A one-dimensional cluster A₅B with contact forces

The real line holds five bosons A of mass 9 and one particle B of mass 1. H = Σpᵢ²/2mᵢ + Σgᵢⱼδ(xᵢ − xⱼ) over 15 pairs (ħ = 1), where g(AA) = −4 and g(AB) = −1. Is A₅B stable, and where is the bottom E of its spectrum?

Decimal bounds, including those on the margin of stability, are rounded outwards (lower ones down, upper ones up). Percentages come from the printed bounds.

A pair of reduced mass μ has the cusp exp(−κ|x|), with κ = −μg: κ(AA) = 4 × 9/2 = 18 and κ(AB) = 1 × 9/10 = 9/10. So A₂ is bound at −½ × 18 × 4 = −36 and AB is bound at −½ × 9/10 × 1 = −9/20.

Hall–Post: the internal kinetic energy is the sum of the pairs' relative ones with weights (mᵢ + mⱼ)/46, and each weight divides that pair's energy. That gives E ≥ −10 × 36/(9/23) − 5 × (9/20)/(5/23) = −18607/20 = −930.3500.

Barta: E is at least the least Hψ/ψ of any positive ψ. The product ψ of the 15 cusps cancels every δ, and decays in each gap at the rate a = Σκ of the pairs spanning it. With vᵢ = −∂ᵢ ln ψ/mᵢ, the three orderings up to reflection have
ordering | a | v | Hψ/ψ = −Σ½mv² | probability
AAAAAB | 729/10, 549/5, 1107/10, 378/5, 9/2 | −81/10, −41/10, −1/10, 39/10, 79/10, 9/2 | −59049/200 − 15129/200 − 9/200 − 13689/200 − 56169/200 − 81/8 = −14607/20 | 0.9056
AAAABA | 729/10, 549/5, 1107/10, 378/5, 729/10 | −81/10, −41/10, −1/10, 39/10, 27/10, 81/10 | −59049/200 − 15129/200 − 9/200 − 13689/200 − 729/200 − 59049/200 = −73827/100 | 0.0559
AAABAA | 729/10, 549/5, 1107/10, 549/5, 729/10 | −81/10, −41/10, −1/10, 9/10, 41/10, 81/10 | −59049/200 − 15129/200 − 9/200 − 81/200 − 15129/200 − 59049/200 = −74223/100 | 0.0385
The least value, in AAABAA, proves E ≥ −74223/100 = −742.2300. The probabilities go as 1/Πa, and averaging with their unrounded values gives E ≤ −2925/4 = −731.2500.

The v need not be a gradient. Squaring ∂ᵢ + mᵢvᵢ proves E ≥ −max Σ½mv² whenever the separation speeds of two neighbours, before and after their exchange, add up to at least −2g: 8 for AA and 2 for AB. The optimum rounds to this, with v reversed and negated in mirror images.
ordering | v | Σ½mv²
AAAAAB | −8.1, −4.1, −0.1, 3.9, 7.9, 4.7 | 731.27
AAAABA | −8.08, −4.08, −0.08, 3.92, 2.82, 8.02 | 731.2932
AAABAA | −8.06, −4.06, −0.06, 0.94, 4.04, 8.04 | 731.3048
In AAAAAB, for instance, AA has 2 × 4 = 8 and AB has −3.2 + 5.2 = 2 with AAAABA. Hence E ≥ −731.3048.

For an upper bound, let the rate in a gap depend freely on the two groups that it separates: a = 72.9 for A–A₄B, 4.7 for B–A₅, 110 for A₂–A₃B, 75.7 for AB–A₄ and 111 for A₃–A₂B.
ordering | probability, rounded to sum to 1 | v | Σ½mv² | contacts Σga
AAAAAB | 0.9018 | −8.1, −371/90, −1/9, 353/90, 71/9, 4.7 | 732.1 | −291.6 − 440 − 444 − 302.8 − 4.7 = −1483.1
AAAABA | 0.0582 | −8.1, −371/90, −1/9, 353/90, 2.8, 8.1 | 740.2 | −291.6 − 440 − 444 − 75.7 − 72.9 = −1324.2
AAABAA | 0.0400 | −8.1, −371/90, −1/9, 1, 371/90, 8.1 | 744.0 | −291.6 − 440 − 111 − 110 − 291.6 = −1244.2
The unrounded entries give E ≤ −731.2618, and sums of 3, 8 and 24 such functions, which lack in–out correlation between identical particles, give −731.2677, −731.2678 and −731.2682 (0.55 s).

Against E ≤ −731.2682, relative gaps are 27% for Hall–Post, 1.5% for Barta and 0.00057% for the unrounded v, whose bound is −731.2724 (10 ms). Uncertified, the optimum's multipliers (and the trial state) give probability 0.901 (0.902) to AAAAAB, 0.059 (0.058) to AAAABA and 0.040 (0.040) to AAABAA, while ⟨δ⟩ is 36.02 (36.02) for AA and 4.34 (4.33) for AB.

The same bound on the fragments gives thresholds of −720 for B + A₅, at least −367.2134 for A + A₄B, −7209/20 for AB + A₄, at least −184.0567 for A₂ + A₃B and at least −181.8023 for A₃ + A₂B. So A₅B is stable, by at least 11.2682 and at most 11.2724, against B + A₅.